Raising a lower bound a few operators at a time: 8 electrons in 7 orbitals of thioketene with its C2–S bond stretched to 3.25 Å

Thioketene (C₂H₂S, SMILES C=C=S, with its heavy atoms numbered from the left), with its C2–S bond stretched from 1.56 to 3.25 Å. It lies in the yz plane. Bond lengths in Å: C1–C2 1.29. We keep 8 electrons in 7 atom-centred combinations of RHF/def2-SVP orbitals, and freeze the other 22. They are 1 = sp(C2), 2 = px(C1), 3 = px(C2), 4 = py(S), 5 = px(S), 6 = py(C2), 7 = pz(S).

Let a_p and b_p remove an up and a down electron from orbital p, and E_pq = a_p†a_q + b_p†b_q. Then H = Σ h_pq E_pq + ½ Σ (pq|rs) (E_pq E_rs − δ_qr E_ps) is defined by these rounded integrals, with h_pq = h_qp and (pq|rs) = (qp|rs) = (rs|pq). Any others are set to zero. That can drop small repulsion integrals. With that and the rounding, this H is only a model of the active space. Energies are in millihartree.
h11 = −2621, h22 = −1759, h33 = −2353, h44 = −2294, h55 = −2294, h66 = −2317, h77 = −2346, h17 = −13, h23 = −126, h25 = 1, h35 = −1, h46 = −1
(11|11) = 641, (11|22) = 281, (11|33) = 550, (11|44) = 181, (11|55) = 181, (11|66) = 551, (11|77) = 201, (22|22) = 607, (22|33) = 341, (22|44) = 114, (22|55) = 114, (22|66) = 340, (22|77) = 119, (33|33) = 621, (33|44) = 156, (33|55) = 157, (33|66) = 552, (33|77) = 169, (44|44) = 476, (44|55) = 423, (44|66) = 156, (44|77) = 425, (55|55) = 477, (55|66) = 156, (55|77) = 425, (66|66) = 610, (66|77) = 169, (77|77) = 481
(12|12) = 3, (13|13) = 80, (16|16) = 84, (17|17) = 2, (23|23) = 7, (26|26) = 2, (36|36) = 31, (45|45) = 27, (47|47) = 27, (57|57) = 27
(11|23) = −19, (22|23) = −11, (33|17) = −2, (33|23) = −10, (33|35) = −2, (33|46) = −2, (44|17) = −8, (44|23) = −2, (44|46) = −2, (55|17) = −8, (55|23) = −2, (66|17) = −2, (66|23) = −12, (66|46) = −2, (77|17) = −8, (77|23) = −2
(12|13) = −10, (13|57) = 2, (16|47) = 2, (26|36) = −2

E₀ is the lowest energy of this finite-basis H for 8 electrons with total spin 0. ⟨H⟩ is linear in the moments γ_pq = ⟨E_pq⟩ and Γ(pq|rs) = ⟨E_pq E_rs⟩ − δ_qr γ_ps, the spin-free one- and two-electron reduced density matrices (RDMs). As H is real, we can take the state to be real, with γ_pq = γ_qp and Γ(pq|rs) = Γ(rs|pq) = Γ(qp|sr). Minimizing ⟨H⟩ over all values of the moments that meet a chosen set of necessary conditions is a semidefinite program, and gives a lower bound (the variational 2-RDM method, or bootstrap).

Our operators are the excitations E_pq, the triplet excitations M_pq = √6 b_p†a_q, the singlet pairs S_pq = b_q a_p + b_p a_q, the triplet pairs T_pq = √6 a_q a_p, the hole pairs S† and T†, and c_p = √2 a_p and c†. The square roots only clear fractions. Averaging a state over all directions of its spin leaves γ and Γ unchanged, so we always do so, for trial states too. Then γ and Γ determine the averages of our operators' products. Normal ordering gives
⟨M_pq†M_rs⟩ = 3δ_pr γ_qs − Γ(qp|rs) − 2Γ(qs|rp)
⟨S_pq†S_rs⟩ = Γ(pr|qs) + Γ(ps|qr)
⟨T_pq†T_rs⟩ = Γ(pr|qs) − Γ(ps|qr)
For holes, add 2δ_pq w_rs + 2δ_rs w_pq − δ_ps w_rq − δ_rq w_ps to each Γ(pq|rs), where w = δ − γ.

The N-representability conditions that we impose are:
- Sum rules, two for the number of electrons and one for the total spin: Σ γ_pp = 8, Σ_r Γ(pq|rr) = 7γ_pq and Σ_r Γ(pr|rq) = −2γ_pq.
- Box bounds: 0 ≤ γ_pp ≤ 2, 0 ≤ Γ(pp|qq) ≤ 4, and any other γ is within ±1 and Γ within ±2.
- ⟨A†A⟩ ≥ 0 for each single operator A above.
- The square O†O has ⟨O†O⟩ ≥ 0 for every real combination O of the operators in a chosen basis, so that their moment matrix ⟨A†B⟩ is positive semidefinite. It has a block for each type of operator, and the constant 1 counts as type E. Complete blocks give the P (S, T), Q (S†, T†) and G (E, M) conditions.

This H is small enough to diagonalize, so we do that first. To make a trial state, we take the main kets of the exact lowest state, and optimize and round their amplitudes. This trial state, which we don't normalize, gives an upper bound. In its kets, pq creates the singlet pair a_p†b_q† + a_q†b_p†, and pp creates a_p†b_p†.
ψ = 50|11 23 44 55⟩ + 37|11 22 44 55⟩ + 31|11 33 44 55⟩ − 19|11 23 44 77⟩ − 15|11 23 55 77⟩ − 14|11 22 44 77⟩ − 12|11 22 55 77⟩ − 11|11 33 44 77⟩ − 9|11 33 55 77⟩ + 7|17 23 44 55⟩ − 7|23 44 55 66⟩ + 6|17 33 44 55⟩ − 5|22 44 55 66⟩ − 5|33 44 55 66⟩ + 4|17 22 44 55⟩ − 4|22 33 44 55⟩ + 3|23 44 66 77⟩ + 2|22 44 66 77⟩ + 2|22 55 66 77⟩ + 2|23 55 66 77⟩ + 2|33 44 66 77⟩
Its energy is U ≈ −11122.533, and its correlation energy, counted from the determinant of its most occupied natural orbitals, is 57. The orbitals hold 1.93, 1.06, 0.95, 1.86, 1.78, 0.04 and 0.40 electrons, each rounded separately. By the gap we mean U minus the lower bound, and by a gain or loss a rise or fall of the lower bound. We also solve with complete blocks beforehand, and use that bound and E₀ to judge our progress and decide when to stop.

We start from 78 operators, and add 3 by a quick search that, after each solve, takes the candidate with the highest estimated gain per operator. That gives this basis:
Complete blocks: E, S
Block S†: S44†, S55†, S77†
The bound is then −11149.96.

At each step we look for single operators or small groups that would rule out the current minimizer, and shortlist them, mainly by cheap estimates that use ψ. We try each candidate by solving again, and keep the one that raises the bound most per operator. Those that we show or work through are picked afterwards: the winner, and a sample that favours large gains and violations. Choices are made before rounding, and ties or very near ties are broken arbitrarily. Gains, losses and computed bounds follow from the rounded gaps, so a very small gain or loss shows as zero. Moments, matrix entries, weights and other diagnostics are each rounded from unrounded values, so they can disagree in the last digits, or show as zero when small. Numbers are computed in floating point unless they are called proved. Proved bounds are rounded outwards, and the windows between them come from the printed numbers, as do percentages. By the minimizer we mean the optimal moments, taken near their analytic centre if they aren't unique.

The dual solution is a certificate: it writes ⟨H⟩ as the bound plus nonnegative terms, such as weighted squares. A term's slack is its value in ψ, so the slacks add up to the gap and show where the bound, or ψ, falls short. In a tight certificate, an operator's square can therefore have a large weight only if the operator nearly annihilates ψ. A certificate's split into squares isn't unique, so squares that we quote in different places can come from different splits. If a square averages to −v at the minimizer, forcing it up to zero should raise the bound by about kv²/2, where k is its stiffness. A new operator often gains more than that, since it allows other squares too. One extra solve gives the stiffness of every square: 1/k = gᵀ(∇²Φ)⁻¹g, where g is the gradient of that average with respect to the independent moments, and Φ = −μ Σ log det is the interior-point solver's barrier, summed over the blocks and scalar inequalities, at the central path's point with μ = gap/200.

Step 1. The gap is 27.43. We try 16 candidates, and show 10.
(a) The minimizer has Γ(23|33) = 0.373 (0.42 in ψ; coefficient −20 in ⟨H⟩, counting every term with this moment), Γ(22|33) = 0.73 (0.69 in ψ), γ22 = 1.051, γ23 = 0.899, γ33 = 0.95, Γ(23|32) = 0.73 and Γ(33|33) = 0.25. For O = M32 − 0.7 M33,
⟨O†O⟩ = [3γ22 − 2Γ(22|33) − Γ(23|32)] + 0.49[3γ33 − 3Γ(33|33)] − 1.4[3γ23 − 3Γ(23|33)] = 0.96 + 1.03 − 2.21 = −0.22, against 0.005 in ψ.
Adding M32 and M33 would give the enlarged matrix the lowest eigenvalue −0.15, whose eigenvector's square has stiffness 210, which suggests a gain of 2.4. They gain 2.93.
(b) The minimizer has Γ(17|23) = 0.41 (0.23 in ψ; coefficient 0 in ⟨H⟩) and Γ(23|33) = 0.37 (0.42 in ψ; coefficient −20 in ⟨H⟩). For A = M32, B = M17 and C = M33,
⟨A†A⟩ = 3γ22 − 2Γ(22|33) − Γ(23|32) = 0.95
⟨A†B⟩ = −2Γ(13|27) − Γ(17|23) = −0.21, ⟨B†B⟩ = 3γ77 − 2Γ(11|77) − Γ(17|71) = 0
⟨A†C⟩ = 3γ23 − 3Γ(23|33) = 1.58, ⟨B†C⟩ = −2Γ(13|37) − Γ(17|33) = −0.16, ⟨C†C⟩ = 3γ33 − 3Γ(33|33) = 2.11
So O = A + 0.6B − 0.6C has ⟨O†O⟩ = −0.32, against 0.050 in ψ.
Adding M17, M32 and M33 would give eigenvalue −0.19 and stiffness 110, so we expect 2.0. They gain 3.45.
(c) The minimizer has Γ(17|17) = −0.43 (0.00 in ψ; coefficient 2 in ⟨H⟩), Γ(11|11) = 1.65 (1.89 in ψ), γ11 = 1.823, γ77 = 0.54 and Γ(77|77) = 0.39. For O = S11† + 0.3 S77†,
⟨O†O⟩ = [4 − 4γ11 + 2Γ(11|11)] + 0.09[4 − 4γ77 + 2Γ(77|77)] + 1.2Γ(17|17) = 0.01 + 0.24 − 0.52 = −0.27, against 0.37 in ψ.
Adding S11† would give eigenvalue −0.38 and stiffness 3.6, so we expect 0.26. It gains 1.64.
Gains from other candidates: M22 and M23 → 2.32; M44 and M46 → 0.17; S12† and S37† → 0.02; S22† → 0.00; S23† → 0.01; S25† → 0.00; S35† → 0.00.
We keep S11†, which puts a singlet pair into sp(C2). Since S11† puts an electron into the nearly full sp(C2), it nearly annihilates ψ, and its square averages to only 0.085 there. The new certificate has S11† in the square of S11† + 0.22 S77† + 0.07 S44† + 0.05 S55†, with weight 10.

Step 2. The gap is 25.79. We try 15 candidates, and show 7.
Slack in each block or other part of the certificate, leaving out any that rounds to zero: single operators 1.2, E 17.5, S 5.0, S† 2.1.
Terms with most slack, taking at most one from each block: the square of E13 + 0.48 E31 − 0.38 E12 + 0.3 E21 + … with weight 76 has 5; the square of S66 − 0.93 S23 + 0.87 S22 + 0.71 S33 + … with weight 18 has 3.9; the square of S11† + 0.24 S77† + 0.12 S44† + 0.03 S55† with weight 10 has 2.0.
(a) The minimizer has Γ(11|11) = 1.733 (1.89 in ψ), Γ(17|17) = −0.26 (0.00 in ψ; coefficient 2 in ⟨H⟩), Γ(16|16) = −0.39 (−0.27 in ψ; coefficient 84 in ⟨H⟩), γ11 = 1.842, γ66 = 0.09, γ77 = 0.46, Γ(66|66) = 0.09, Γ(67|67) = 0.06 and Γ(77|77) = 0.34. For O = S11† + 0.2 S66† + 0.2 S77†,
⟨O†O⟩ = [4 − 4γ11 + 2Γ(11|11)] + 0.04[4 − 4γ66 + 2Γ(66|66)] + 0.04[4 − 4γ77 + 2Γ(77|77)] + 0.8Γ(16|16) + 0.8Γ(17|17) + 0.16Γ(67|67) = 0.098 + 0.153 + 0.114 − 0.312 − 0.208 + 0.010 = −0.145, against 0.15 in ψ.
Adding S66† would give eigenvalue −0.14 and stiffness 360, so we expect 3.5. It gains 2.34.
(b) The minimizer has Γ(44|46) = 0.20 (0.00 in ψ; coefficient −4 in ⟨H⟩), γ44 = 1.84, γ46 = 0.09, Γ(44|44) = 1.83, Γ(44|66) = 0.12 and Γ(46|64) = 0.01. For O = M44 + M46,
⟨O†O⟩ = [3γ44 − 3Γ(44|44)] + [3γ66 − 2Γ(44|66) − Γ(46|64)] + 2[3γ46 − 3Γ(44|46)] = 0.03 + 0.02 − 0.66 = −0.61, against 0.008 in ψ.
Adding M44 and M46 would give eigenvalue −0.30 and stiffness 3.8, so we expect 0.17. They gain 0.20.
Gains from other candidates: M32 and M33 → 3.65; M44, M46 and M55 → 0.21; S17† → 0.17; S22† → 0.69; S46† → 0.27.
We keep S66†, which puts a singlet pair into py(C2). To see why S11† and S66† go together, note that S11†|23 44 55 66⟩ = S66†|11 23 44 55⟩. These kets have amplitudes −7 and 50 in ψ, so they cancel in S11† + 0.14 S66†. Its square averages to 0.010 in ψ, against 0.085 for S11† alone. The new certificate has S66† in the square of S11† + 0.19 S66† + 0.12 S77† + …, with weight 22, and its cross terms with S66† supply 17 of the coefficient 84 of Γ(16|16) in ⟨H⟩.

Step 3. The gap is 23.45. We try 14 candidates, and show 10.
(a) The minimizer has γ77 = 0.46 (0.40 in ψ) and Γ(17|71) = −0.26 (−0.33 in ψ; coefficient 2 in ⟨H⟩). For A = T17† and B = T23†,
⟨A†A⟩ = 6 − 3γ11 − 3γ77 + Γ(11|77) − Γ(17|71) = 0
⟨A†B⟩ = Γ(12|73) − Γ(13|72) = 0.029, ⟨B†B⟩ = 6 − 3γ22 − 3γ33 + Γ(22|33) − Γ(23|32) = 0.021
So O = A − 0.7B has ⟨O†O⟩ = −0.030, against 0.10 in ψ.
Adding T17† and T23† would give eigenvalue −0.020 and stiffness 130, so we expect 0.03. They gain 0.11.
(b) The minimizer has Γ(11|11) = 1.810 (1.89 in ψ), Γ(13|13) = −0.143 (−0.03 in ψ; coefficient 80 in ⟨H⟩), Γ(16|16) = −0.360 (−0.27 in ψ; coefficient 84 in ⟨H⟩), γ11 = 1.862, γ33 = 0.93, γ66 = 0.08, Γ(33|33) = 0.23, Γ(36|36) = 0.02 and Γ(66|66) = 0.08. For O = S11† + 0.3 S33† + 0.2 S66†,
⟨O†O⟩ = [4 − 4γ11 + 2Γ(11|11)] + 0.09[4 − 4γ33 + 2Γ(33|33)] + 0.04[4 − 4γ66 + 2Γ(66|66)] + 1.2Γ(13|13) + 0.8Γ(16|16) + 0.24Γ(36|36) = 0.172 + 0.067 + 0.154 − 0.172 − 0.288 + 0.005 = −0.062, against 0.056 in ψ.
Adding S33† would give eigenvalue −0.087 and stiffness 320, so we expect 1.2. It gains 2.47.
(c) The minimizer has Γ(23|33) = 0.35 (0.42 in ψ; coefficient −20 in ⟨H⟩) and Γ(23|23) = 0.22 (0.31 in ψ; coefficient 7 in ⟨H⟩). For A = S23†, B = S22† and C = S33†,
⟨A†A⟩ = 2 − γ22 − γ33 + Γ(22|33) + Γ(23|32) = 1.46
⟨A†B⟩ = −2γ23 + 2Γ(22|23) = −0.85, ⟨B†B⟩ = 4 − 4γ22 + 2Γ(22|22) = 0.43
⟨A†C⟩ = −2γ23 + 2Γ(23|33) = −1.10, ⟨B†C⟩ = 2Γ(23|23) = 0.45, ⟨C†C⟩ = 4 − 4γ33 + 2Γ(33|33) = 0.74
So O = A + 0.8B + 0.8C has ⟨O†O⟩ = −0.34, against 0.011 in ψ.
Adding S22†, S23† and S33† would give eigenvalue −0.22 and stiffness 9.2, so we expect 0.22. They gain 6.73, and separately they gain 1.14, 0.98 and 2.47.
Gains from other candidates: M22 and M23 → 2.47; M32 and M33 → 4.36; M44 and M46 → 0.31; M44, M46 and M55 → 0.31; S17† → 0.05; S22† → 1.14; S46† → 0.33.
We keep S33†, which puts a singlet pair into px(C2).

Step 4. The gap is 20.98. We try 14 candidates.
The off-diagonal moments that lower the minimizer's energy most, relative to ψ, are Γ(16|16) = −0.37 (−0.27 in ψ; coefficient 84 in ⟨H⟩), Γ(13|13) = −0.11 (−0.03 in ψ; coefficient 80 in ⟨H⟩) and Γ(17|44) = 0.61 (0.43 in ψ; coefficient −16 in ⟨H⟩).
As a check, we then solve for each operator not yet in block S†, with these gains: S12† → 0.00; S13† → 0.00; S14† → 0.00; S15† → 0.00; S16† → 0.00; S17† → 0.05; S22† → 0.03; S23† → 2.30; S24† → 0.00; S25† → 0.01; S26† → 0.00; S27† → 0.00; S34† → 0.00; S35† → 0.00; S36† → 0.00; S37† → 0.00; S45† → 0.00; S46† → 0.42; S47† → 0.00; S56† → 0.00; S57† → 0.00; S67† → 0.00.
The best of these is also the best of our candidates. We keep S23†, which puts a singlet pair into px(C1) and px(C2). The operator S23† + 0.9 S33† puts an electron into the bonding combination of px(C1) and px(C2), φ2 + 0.9φ3 (where φ_p is orbital p), which already holds 1.93 electrons. So its square averages to only 0.15 in ψ, against 1.4 for S23† alone. The new certificate has S23† in the square of S33† + 0.65 S23† + 0.61 S11† + 0.1 S66† + …, with weight 23, and its cross terms with S23† supply −61 of the coefficient −252 of γ23 in ⟨H⟩.

Step 5. The gap is 18.68. We try 14 candidates, and show 8.
Slack by part: single operators 2.6, E 9.7, S 4.5, S† 1.9.
Terms with most slack: the square of E22 + 0.41 E32 − 0.28 E23 − 1.3 + … with weight 216 has 2.4; the square of S13 − 0.87 S12 + 0.05 S27 + 0.03 S57 + … with weight 16 has 2.1.
The minimizer has Γ(22|23) = 0.478 (0.502 in ψ; coefficient −22 in ⟨H⟩), γ33 = 0.925 (0.948 in ψ), Γ(22|33) = 0.701 (0.687 in ψ), γ22 = 1.07, γ23 = 0.905, Γ(22|22) = 0.36 and Γ(23|32) = 0.70. For O = M23 − 0.6 M22,
⟨O†O⟩ = [3γ33 − 2Γ(22|33) − Γ(23|32)] + 0.36[3γ22 − 3Γ(22|22)] − 1.2[3γ23 − 3Γ(22|23)] = 0.673 + 0.767 − 1.537 = −0.097, against 0.006 in ψ.
Adding M22 and M23 would give eigenvalue −0.077 and stiffness 360, so we expect 1.1. They gain 1.06.
Other candidates:
add | lowest eigenvector of the enlarged matrix | eigenvalue −v | eigenvector's square in ψ | k | kv²/2 | gain
M32, M33 | 0.8 M32 − 0.6 M33 | −0.071 | 0.0016 | 270 | 0.68 | 0.95
M44, M46 | 0.8 M46 + 0.7 M44 | −0.39 | 0.004 | 4.0 | 0.30 | 0.30
M44, M46, M64 | 0.7 M46 + 0.7 M44 + 0.1 M64 | −0.44 | 0.054 | 3.3 | 0.32 | 0.33
S17† | 0.7 S11† + 0.6 S17† + 0.2 S66† − 0.1 S44† + … | −0.038 | 0.089 | 29 | 0.02 | 0.12
S22† | 0.6 S22† + 0.6 S23† + 0.4 S33† + 0.2 S55† + … | −0.11 | 0.028 | 30 | 0.18 | 1.96
S45†, S56† | 0.8 S45† + 0.5 S56† | −0.12 | 0.062 | 10 | 0.07 | 0.18
S46† | 0.7 S44† − 0.5 S46† − 0.4 S55† + 0.09 S77† + … | −0.20 | 0.049 | 6.4 | 0.13 | 0.40
We keep S22†, which puts a singlet pair into px(C1). The operator S22† + 0.9 S23† puts an electron into the bonding combination of px(C1) and px(C2), φ2 + 0.9φ3, which already holds 1.93 electrons. So its square averages to only 0.11 in ψ, against 0.53 for S22† alone. The new certificate has S22† in the square of S23† + 0.94 S22† + 0.68 S33† + 0.22 S11† + …, with weight 17, and its cross terms with S22† supply −64 of the coefficient −252 of γ23 in ⟨H⟩.

Step 6. The gap is 16.72. We try 28 candidates, and show 4.
Gains from some candidates: M32 and M33 → 0.15; M43, M54 and M56 → 0.04; M44 and M46 → 0.36; S46† → 0.40.
A larger group can help where its members can't. So when progress is slow, we may also add many of a block's operators at once, and repeatedly drop those that the certificate needs least. Of the groups along the way that are small enough for one step (never over 14) and keep over 15% of the gain that the pruning starts with, we take the one that gains most per operator. Blocks that are hardly violated or lack fewer than four operators are left out. A dash means that the operators added gain too little to be worth pruning, or that pruning left no such group.
block | lowest eigenvalue if complete | missing operators | gain from all | group left by pruning | its gain | per operator
M | −0.67 | 49 | 4.74 | M11, M22, M32, M33, M66 | 2.69 | 0.54
S† | −0.25 | 20 | 1.49 | S16†, S26†, S36†, S67† | 0.49 | 0.12
T | −0.020 | 21 | 0.16 | – | – | –
T† | −0.065 | 21 | 0.12 | – | – | –
We keep M11, M22, M32, M33 and M66.

Step 7. The gap is 14.03. We try 23 candidates, and show 7.
(a) The minimizer has Γ(14|61) = −0.14 (0.00 in ψ; coefficient 0 in ⟨H⟩) and Γ(44|66) = 0.18 (0.07 in ψ). For A = M46, B = M32, C = M11 and D = M33,
⟨A†A⟩ = 3γ66 − 2Γ(44|66) − Γ(46|64) = 0
⟨A†B⟩ = −Γ(23|46) − 2Γ(26|43) = 0.092, ⟨B†B⟩ = 3γ22 − 2Γ(22|33) − Γ(23|32) = 1.12
⟨A†C⟩ = −Γ(11|46) − 2Γ(14|61) = 0.10, ⟨B†C⟩ = −Γ(11|23) − 2Γ(12|31) = 0.00, ⟨C†C⟩ = 3γ11 − 3Γ(11|11) = 0.30
⟨A†D⟩ = −Γ(33|46) − 2Γ(34|63) = 0.05, ⟨B†D⟩ = 3γ23 − 3Γ(23|33) = 1.48, ⟨C†D⟩ = −Γ(11|33) − 2Γ(13|31) = 0.17, ⟨D†D⟩ = 3γ33 − 3Γ(33|33) = 2.05
So O = A − 0.6B − 0.5C + 0.4D has ⟨O†O⟩ = −0.14, against 0.036 in ψ.
Adding M46 would give eigenvalue −0.082 and stiffness 36, so we expect 0.12. It gains 0.16.
(b) The minimizer has Γ(17|23) = 0.49 (0.23 in ψ; coefficient 0 in ⟨H⟩) and Γ(17|71) = −0.16 (−0.33 in ψ; coefficient 2 in ⟨H⟩). For A = M17, B = M32 and C = M33,
⟨A†A⟩ = 3γ77 − 2Γ(11|77) − Γ(17|71) = 0.07
⟨A†B⟩ = −2Γ(13|27) − Γ(17|23) = −0.36, ⟨B†B⟩ = 3γ22 − 2Γ(22|33) − Γ(23|32) = 1.12
⟨A†C⟩ = −2Γ(13|37) − Γ(17|33) = −0.28, ⟨B†C⟩ = 3γ23 − 3Γ(23|33) = 1.48, ⟨C†C⟩ = 3γ33 − 3Γ(33|33) = 2.05
So O = A + 0.8B − 0.4C has ⟨O†O⟩ = −0.18, against 0.10 in ψ.
Adding M17 would give eigenvalue −0.15 and stiffness 21, so we expect 0.24. It gains 0.52.
Gains from other candidates: M26, M54 and M56 → 0.05; M44 → 0.13; M44 and M46 → 0.60; S46† → 0.42; T24† and T45† → 0.00.
We keep M17, which moves an electron from pz(S) to sp(C2) and flips its spin. Since M17 puts an electron into the nearly full sp(C2), it nearly annihilates ψ, and its square averages to only 0.024 there. The new certificate has M17 in the square of M33 − M32 − 0.44 M11 − 0.31 M17 − 0.21 M66 + …, with weight 8.7, and its cross terms with M17 supply −1.1 of the coefficient −4 of Γ(17|66) in ⟨H⟩.

Step 8. The gap is 13.51. We try 36 candidates, and show 13.
Slack by part: single operators 1.3, E 7.3, M 0.4, S 2.7, S† 1.8.
(a) The minimizer has Γ(44|46) = 0.30 (0.00 in ψ; coefficient −4 in ⟨H⟩). For A = S44†, B = S46† and C = S55†,
⟨A†A⟩ = 4 − 4γ44 + 2Γ(44|44) = 0.30
⟨A†B⟩ = −2γ46 + 2Γ(44|46) = 0.32, ⟨B†B⟩ = 2 − γ44 − γ66 + Γ(44|66) + Γ(46|64) = 0.31
⟨A†C⟩ = 2Γ(45|45) = 0.31, ⟨B†C⟩ = 2Γ(45|65) = −0.10, ⟨C†C⟩ = 4 − 4γ55 + 2Γ(55|55) = 0.32
So O = A − 0.8B − 0.8C has ⟨O†O⟩ = −0.43, against 0.092 in ψ.
Adding S46† would give eigenvalue −0.21 and stiffness 7.7, so we expect 0.17. It gains 0.39.
(b) The minimizer has Γ(46|64) = 0.088 (−0.04 in ψ; coefficient 0 in ⟨H⟩), γ44 = 1.80 (1.86 in ψ), Γ(44|66) = 0.16 (0.07 in ψ), γ66 = 0.13, Γ(44|44) = 1.74 and Γ(66|66) = 0.06. For O = M44 + 0.9 M66,
⟨O†O⟩ = [3γ44 − 3Γ(44|44)] + 0.81[3γ66 − 3Γ(66|66)] − 1.8[Γ(44|66) + 2Γ(46|64)] = 0.18 + 0.17 − 0.60 = −0.25, against 0 in ψ.
Adding M44 would give eigenvalue −0.22 and stiffness 6.1, so we expect 0.15. It gains 0.13.
(c) The minimizer has Γ(44|44) = 1.74 (1.86 in ψ). For A = S44†, B = S77† and C = S25†,
⟨A†A⟩ = 4 − 4γ44 + 2Γ(44|44) = 0.297
⟨A†B⟩ = 2Γ(47|47) = −0.886, ⟨B†B⟩ = 4 − 4γ77 + 2Γ(77|77) = 2.64
⟨A†C⟩ = 2Γ(24|54) = 0.021, ⟨B†C⟩ = 2Γ(27|57) = 0.12, ⟨C†C⟩ = 2 − γ22 − γ55 + Γ(22|55) + Γ(25|52) = 0.19
So O = A + 0.35B − 0.3C has ⟨O†O⟩ = −0.021, against 0.019 in ψ.
Adding S25† would give eigenvalue −0.021 and stiffness 7.9, so we expect less than 0.01. It gains 0.01.
Gains from other candidates: M23 → 0.05; M23, M55 and M77 → 0.25; M44 and M46 → 0.42; M44, M46 and M55 → 0.51; M46 → 0.08; M55 → 0.07; M71 → 0.25; S35† → 0.02; T17† and T23† → 0.10; T24† and T45† → 0.02.
We keep S46†, which puts a singlet pair into py(S) and py(C2).

Step 9. The gap is 13.12. We try 38 candidates, and show 7.
Terms with most slack: the square of E77 + 0.98 E55 + 0.97 E44 − 3.92 + … with weight 185 has 1.7; the square of S11† + 0.36 S33† + 0.18 S66† − 0.09 S22† + … with weight 38 has 1.5; the square of S33 − 0.87 S23 + 0.44 S66 + 0.36 S22 + … with weight 39 has 1.3.
(a) The minimizer has γ17 = 0.341 (0.22 in ψ; coefficient −26 in ⟨H⟩), γ11 = 1.831 (1.93 in ψ), γ77 = 0.518, Γ(11|11) = 1.746, Γ(11|17) = 0.334, Γ(11|77) = 0.821, Γ(17|17) = −0.114 and Γ(17|71) = −0.22. For O = M11 − 0.6 M17 + 0.3 M71,
⟨O†O⟩ = [3γ11 − 3Γ(11|11)] + 0.36[3γ77 − 2Γ(11|77) − Γ(17|71)] + 0.09[3γ11 − 2Γ(11|77) − Γ(17|71)] − 1.2[3γ17 − 3Γ(11|17)] − 1.8Γ(11|17) + 1.08Γ(17|17) = 0.255 + 0.048 + 0.366 − 0.025 − 0.601 − 0.123 = −0.080, against 0.13 in ψ.
Adding M71 would give eigenvalue −0.12 and stiffness 27, so we expect 0.19. It gains 0.32.
(b) The minimizer has γ17 = 0.34 (0.22 in ψ; coefficient −26 in ⟨H⟩) and Γ(11|11) = 1.75 (1.89 in ψ). For A = S11†, B = S17†, C = S55† and D = S66†,
⟨A†A⟩ = 4 − 4γ11 + 2Γ(11|11) = 0.170
⟨A†B⟩ = −2γ17 + 2Γ(11|17) = −0.014, ⟨B†B⟩ = 2 − γ11 − γ77 + Γ(11|77) + Γ(17|71) = 0.251
⟨A†C⟩ = 2Γ(15|15) = 0.081, ⟨B†C⟩ = 2Γ(15|75) = 0.259, ⟨C†C⟩ = 4 − 4γ55 + 2Γ(55|55) = 0.32
⟨A†D⟩ = 2Γ(16|16) = −0.66, ⟨B†D⟩ = 2Γ(16|76) = −0.12, ⟨C†D⟩ = 2Γ(56|56) = −0.02, ⟨D†D⟩ = 4 − 4γ66 + 2Γ(66|66) = 3.60
So O = A + 0.9B − 0.8C + 0.2D has ⟨O†O⟩ = −0.11, against 0.13 in ψ.
Adding S17† would give eigenvalue −0.061 and stiffness 10, so we expect 0.02. It gains 0.34.
Gains from other candidates: M44 → 0.09; M46 → 0.08; M55 → 0.13; S37† and S57† → 0.03; T17† and T23† → 0.08.
We keep S17†, which puts a singlet pair into sp(C2) and pz(S).

Step 10. The gap is 12.78. We try 37 candidates, and show 9.
(a) The minimizer has Γ(11|17) = 0.350 (0.22 in ψ; coefficient 0 in ⟨H⟩), Γ(17|71) = −0.222 (−0.33 in ψ; coefficient 2 in ⟨H⟩), γ11 = 1.830 (1.93 in ψ), γ17 = 0.332, γ77 = 0.522, Γ(11|11) = 1.742, Γ(11|77) = 0.834, Γ(17|77) = 0.056 and Γ(77|77) = 0.36. For O = M11 + 0.9 M77 + 0.8 M17,
⟨O†O⟩ = [3γ11 − 3Γ(11|11)] + 0.81[3γ77 − 3Γ(77|77)] + 0.64[3γ77 − 2Γ(11|77) − Γ(17|71)] − 1.8[Γ(11|77) + 2Γ(17|71)] + 1.6[3γ17 − 3Γ(11|17)] − 4.32Γ(17|77) = 0.26 + 0.39 + 0.08 − 0.70 − 0.09 − 0.24 = −0.30, against 0.016 in ψ.
Adding M77 would give eigenvalue −0.14 and stiffness 12, so we expect 0.12. It gains 0.25.
(b) The minimizer has Γ(15|57) = −0.38 (−0.22 in ψ; coefficient 0 in ⟨H⟩) and γ17 = 0.33 (0.22 in ψ; coefficient −26 in ⟨H⟩). For A = S57† and B = S15†,
⟨A†A⟩ = 2 − γ55 − γ77 + Γ(55|77) + Γ(57|75) = 0
⟨A†B⟩ = −γ17 + Γ(15|57) + Γ(17|55) = −0.13, ⟨B†B⟩ = 2 − γ11 − γ55 + Γ(11|55) + Γ(15|51) = 0.05
So O = A + 0.8B has ⟨O†O⟩ = −0.18, against 0.003 in ψ.
Adding S15† and S57† would give eigenvalue −0.11 and stiffness 7.7, so we expect 0.05. They gain 0.10, though neither helps alone.
(c) The minimizer has Γ(46|64) = 0.051 (−0.04 in ψ; coefficient 0 in ⟨H⟩), Γ(44|66) = 0.17 (0.07 in ψ), γ44 = 1.813 (1.86 in ψ), γ66 = 0.13, Γ(44|44) = 1.776 and Γ(66|66) = 0.06. For O = M44 + 0.8 M66,
⟨O†O⟩ = [3γ44 − 3Γ(44|44)] + 0.64[3γ66 − 3Γ(66|66)] − 1.6[Γ(44|66) + 2Γ(46|64)] = 0.111 + 0.134 − 0.435 = −0.190, against 0 in ψ.
Adding M44 would give eigenvalue −0.24 and stiffness 5.3, so we expect 0.15. It gains 0.13.
Gains from other candidates: M23 → 0.04; M46 → 0.08; M55 → 0.04; S24†, S26† and S45† → 0.02; T16†, T47† and T67† → 0.05; T17† and T23† → 0.09.
We keep M77, which flips the spin in pz(S). The sum M11 + M77 is √6 times the spin-lowering operator of sp(C2) and pz(S) together, whose spins largely cancel: its square averages to 0 in ψ, against 0.094 for M77 alone. The new certificate has M77 in the square of M11 + 0.83 M77 + 0.69 M17 + 0.46 M33 + …, with weight 1.3, and its cross terms with M77 supply −4.5 of the coefficient −16 of Γ(17|77) in ⟨H⟩.

Step 11. The gap is 12.53. We try 36 candidates, and show 6.
Off the diagonal, the energy is lowered most by Γ(16|61) = −0.07 (0.00 in ψ; coefficient 84 in ⟨H⟩), Γ(16|16) = −0.33 (−0.27 in ψ; coefficient 84 in ⟨H⟩) and Γ(57|75) = −0.34 (−0.18 in ψ; coefficient 27 in ⟨H⟩).
Gains from some candidates: M23 → 0.15; M44 → 0.12; M46 → 0.09; M55 → 0.12; S24† and S45† → 0.01; T17† and T23† → 0.08.
We again try pruning whole blocks.
block | lowest eigenvalue if complete | missing operators | gain from all | group left by pruning | its gain | per operator
M | −0.41 | 42 | 0.97 | M23, M46, M71 | 0.45 | 0.15
S† | −0.19 | 18 | 1.12 | S16†, S67† | 0.58 | 0.29
T† | −0.091 | 21 | 0.18 | – | – | –
We keep S16† and S67†.

With 16 operators added, the bound is −11134.48 and the gap is 11.95. We stop here, because little is left to gain in this way.

To judge what completing one block would gain, we can add up kv²/2 over the negative eigenvectors that it would have at the last minimizer:
block | lowest eigenvalue | Σ kv²/2 | gain
M | −0.36 | 0.47 | 0.87
S† | −0.17 | 0.17 | 0.54
T | 0.012 | 0 | 0.00
T† | −0.088 | 0.04 | 0.13
Completing every block, which gives all of P, Q and G, would leave a gap of 10.70. Adding the T1 and T2 conditions as well, ⟨O†O + OO†⟩ ≥ 0 for every cubic O, would leave 1.671.

To see which of the first 10 choices still matter, we take each out of the final basis in turn:
operators | gain when added | loss if removed now
S11† | 1.64 | 8.96
S66† | 2.34 | 5.34
S33† | 2.47 | 2.41
S23† | 2.30 | 0.81
S22† | 1.96 | 0.39
M11, M22, M32, M33, M66 | 2.69 | 3.97
M17 | 0.52 | 0.44
S46† | 0.39 | 0.29
S17† | 0.34 | 0.66
M77 | 0.25 | 0.09

A cheaper search takes the candidate with the highest score per operator at each step, without trying the others. Let −v be the lowest eigenvalue that the candidate's block would have at the minimizer, and s the average in ψ of that eigenvector's square. To offset the factors √6, we divide the violations in blocks M, T and T† by 3 before comparing them. From the same start, each score picks up to 13 operators, and stops sooner if it finds no candidate that fits. These are its picks, and the gap after each:
By the violation v: S11† → 25.79; S66† → 23.45; S46† → 23.12; S33† → 20.56; S23† → 18.28; S22† → 16.32; S25† → 16.27; S35† → 16.24; S14† and S67† → 16.17; S47† → 16.13; S17† → 16.08; S16† → 15.75.
By the relative violation v/(v + s): S46† → 27.25; S17† → 27.19; S25† → 27.18; S11† → 25.35; S66† → 23.09; S22† → 21.89; S23† → 20.33; S33† → 16.20; S35† → 16.17; M44 and M66 → 16.11; M55 → 16.06; M46 → 16.02.
By their product v²/(v + s): S11† → 25.79; S46† → 25.52; S66† → 23.12; S23† and S33† → 18.28; S22† → 16.32; S25† → 16.27; S35† → 16.24; S13†, S15† and S57† → 16.13; S24† and S34† → 16.10.
By the estimate kv²/2, capped at gap × v/(v + s): M32 and M33 → 24.50; M17 and M71 → 22.26; M77 → 21.69; M44 and M46 → 21.28; M22 → 20.71; M66 → 19.56; S11†, S17†, S33† and S66† → 14.81.
The search above, which also added many operators at once and pruned them, left 12.78 after 13 operators.

The sum-of-squares certificate for the conditions that we chose, rounded to rational numbers and verified in exact arithmetic, proves E₀ ≥ −11134.49. These are some of its main squares:
weight | operator | slack
285 | E77 + 0.99 E55 + 0.99 E44 − 4.24 + … | 1.2
172 | E22 + 0.37 E32 − 0.36 E23 − 0.8 + … | 1.2
41 | S33 − 0.8 S23 + 0.26 S22 + 0.09 S11 + … | 0.7
27 | M33 − 0.71 M32 + 0.47 M22 − 0.33 M66 + … | 0.3
20 | S22 − 0.73 S23 + 0.06 S11 + 0.05 S17 + … | 0.3
13 | S44† + 0.54 S55† + 0.52 S77† − 0.08 S46† + … | 0.1
The sum E44 + E55 + E77 counts the electrons in py(S), px(S) and pz(S) together, and that number fluctuates much less than its parts: its variance is 0.030 in ψ, against 0.61 for E77 alone.

With the trial state, we have proved −11134.49 ≤ E₀ ≤ −11122.53, a window of 11.96, or 21% of ψ's correlation energy. Our earlier diagonalization gave E₀ ≈ −11123.98, so the lower bound is off by 10.51 and the upper by 1.45.